Jaynes–Cummings–Hubbard model on the two-sublattice honeycomb lattice at filling 1

Each site of the infinite two-sublattice honeycomb lattice (every bond joins an A to a B) holds any number of photons a, and one two-level atom with lowering operator σ, so that n = a†a + σ†σ counts excitations. An A site (1/2 of all) has 3 neighbours, and a B site has 3 neighbours.
H = −Σ_⟨ij⟩ K_ij + Σ u_i, with K_ij = a_i†a_j + h.c. and u = −8σ†σ − 16(a†σ + σ†a), to which B sites add (3/2)n.
Bound e, the lowest energy per site at mean density ⟨n⟩ = 1.

Bounds and percentage ranges are rounded outwards (lower ends down, upper ends up), and the tail's coefficients down. Gaps and other percentages come from the printed numbers.

Anderson's bound writes H as a sum of overlapping cluster Hamiltonians h, each at least its lowest level. A chemical potential handles the density: replacing u by v = u + 10n shifts e by 10. Each h conserves N = Σ n, so small N can be diagonalized (levels at or near the minimum are rounded down, to certified floors). For the tail of large N, h is bounded by a sum of one-site floors, since ±K_ij ≤ n_i + n_j, and a tangent to the lower polariton, −4 − √(16 + 256n), gives u ≥ −3249/196 − (256/49)n before the shift on B.
A bond, from A to B, has h = −K₁₂ + (1/3)v₁ + (1/3)v₂. For N = 0…7 the lowest levels are 0, −3.723, −6.713, −6.612, −6.116, −5.367, −4.439, −3.378. For whole n the floor is (29/49)n − 5.5256 ≥ 0.58n − 5.5256 on A and (107/98)n − 5.5256 ≥ 0.58n − 5.5256 on B, so h ≥ 0.58N − 11.0512, which is at least −6.4112 from N = 8 on. So e ≥ −10 + 3/2 × (−6.713) ≥ −20.070.

For the star of bonds around an A site, let h be 0.8u + 11.26n at the centre, plus the mean of 0.23u + 4.32n − 1.53K over its 3 neighbours. For N = 0…6 the lowest levels are 0, −5.18, −5.284, −5.3386, −5.332, −4.578, −3.76, and none is below −2.892 from there to N = 18. For whole n the floor is 5.5504n − 13.262 ≥ 0.64n − 13.262 on the centre and 0.64445n − 1.2709 ≥ 0.64n − 1.2709 on each of 3 tips, so h ≥ 0.64N − 17.0747, which is at least −4.9147 from N = 19 on.
For the star of bonds around a B site, let h be 0.77u + 10.4n at the centre, plus the mean of 0.2u + 3.46n − 1.47K over its 3 neighbours. For N = 0…7 the lowest levels are 0, −4.277, −4.57, −4.818, −5.0092, −4.55, −4.035, −3.476, and none is below −2.881 from there to N = 36. For whole n the floor is 6.0621n − 12.764 ≥ 0.3n − 12.764 on the centre and 0.31503n − 1.1052 ≥ 0.3n − 1.1052 on each of 3 tips, so h ≥ 0.3N − 16.0796, which is at least −4.9796 from N = 37 on.
The stars add up to H with u replaced by u + 14.72n, so e ≥ −14.72 + 1/2 × (−5.3386) + 1/2 × (−5.0092) ≥ −19.894.

Trial states bound e from above. The best Gutzwiller product of one-site states that was found has n = 1 on A, and n = 1 on B. On-site energy −19.742 and hopping 0 give e ≤ −19.742. Products of clusters of 2 sites, holding 1/3 of the bonds, give −19.779. Those of 4 sites, holding 1/2 of the bonds, give −19.798. A pair gas starts from n = 1 everywhere, each site in its lowest state, with energy −19.7424. Exciting a bond to the normalized first-order correction to its two sites costs Δ = 13.74, with matrix element τ = 1.011. Let ψ be the square root of a distribution that excites disjoint bonds with weight y² each, y = 0.072. As ψ ≥ 0 and no off-diagonal element of H is positive, other hops can be dropped, and a bond that is excited with probability w adds at most w(Δ − 2τ/y). The monomer–dimer recursion gives w ≥ 0.005053. With 3/2 bonds per site that adds at most −0.1087, so e ≤ −19.851.

In the table, a cluster's bonds first have equal weights within a class, each with its share of its ends. Then each u, n and bond gets its own weight. The chemical potential is optimized for every entry. Sectors up to the listed N are certified one by one, on symmetric states, which hold the lowest level by Perron–Frobenius. An asterisk means that the tail's floor is reached, so a higher N could do better. Gaps from the reweighted bounds to −19.851 are relative to T = 0.213, the size of the retained hopping energy in the pair gas.
clusters | sites | N ≤ | states in the largest sector | e ≥ (equal) | e ≥ (reweighted) | gap | seconds
bonds | 2 | 18 | 72 | −20.070 | −20.070 | 103% | 0.1
pairs of adjacent bonds | 3, 3 | 26 | 1379 | −19.972 | −19.946* | 45% | 2
stars | 4, 4 | 34 | 18671 | −19.920 | −19.891* | 19% | 14

For the stars, leaving the weights of n, of u or of the bonds unoptimized gives −19.911, −19.918 or −19.891. With all weights free, also making equivalent sites agree on every P(n) up to n = 4 gives −19.888. Thus −19.888 ≤ e ≤ −19.851, and the Gutzwiller bound is too high by 51% to 69% of T.

With the hopping scaled by s, using reweighted pairs of adjacent bonds:
s | e ≥ | Gutzwiller e ≤
1/4 | −19.754 | −19.742
1/2 | −19.789 | −19.742
3/4 | −19.852 (limited by the tail) | −19.742
5/4 | −20.073 (limited by the tail) | −19.742
3/2 | −20.235 (limited by the tail) | −19.744
2 | −20.670 (limited by the tail) | −20.018
As e is concave in s, the true hopping energy at s = 1 is at least (−20.235 + 19.851)/0.5 = −0.768 and at most (−19.851 + 19.754)/0.75 < −0.129.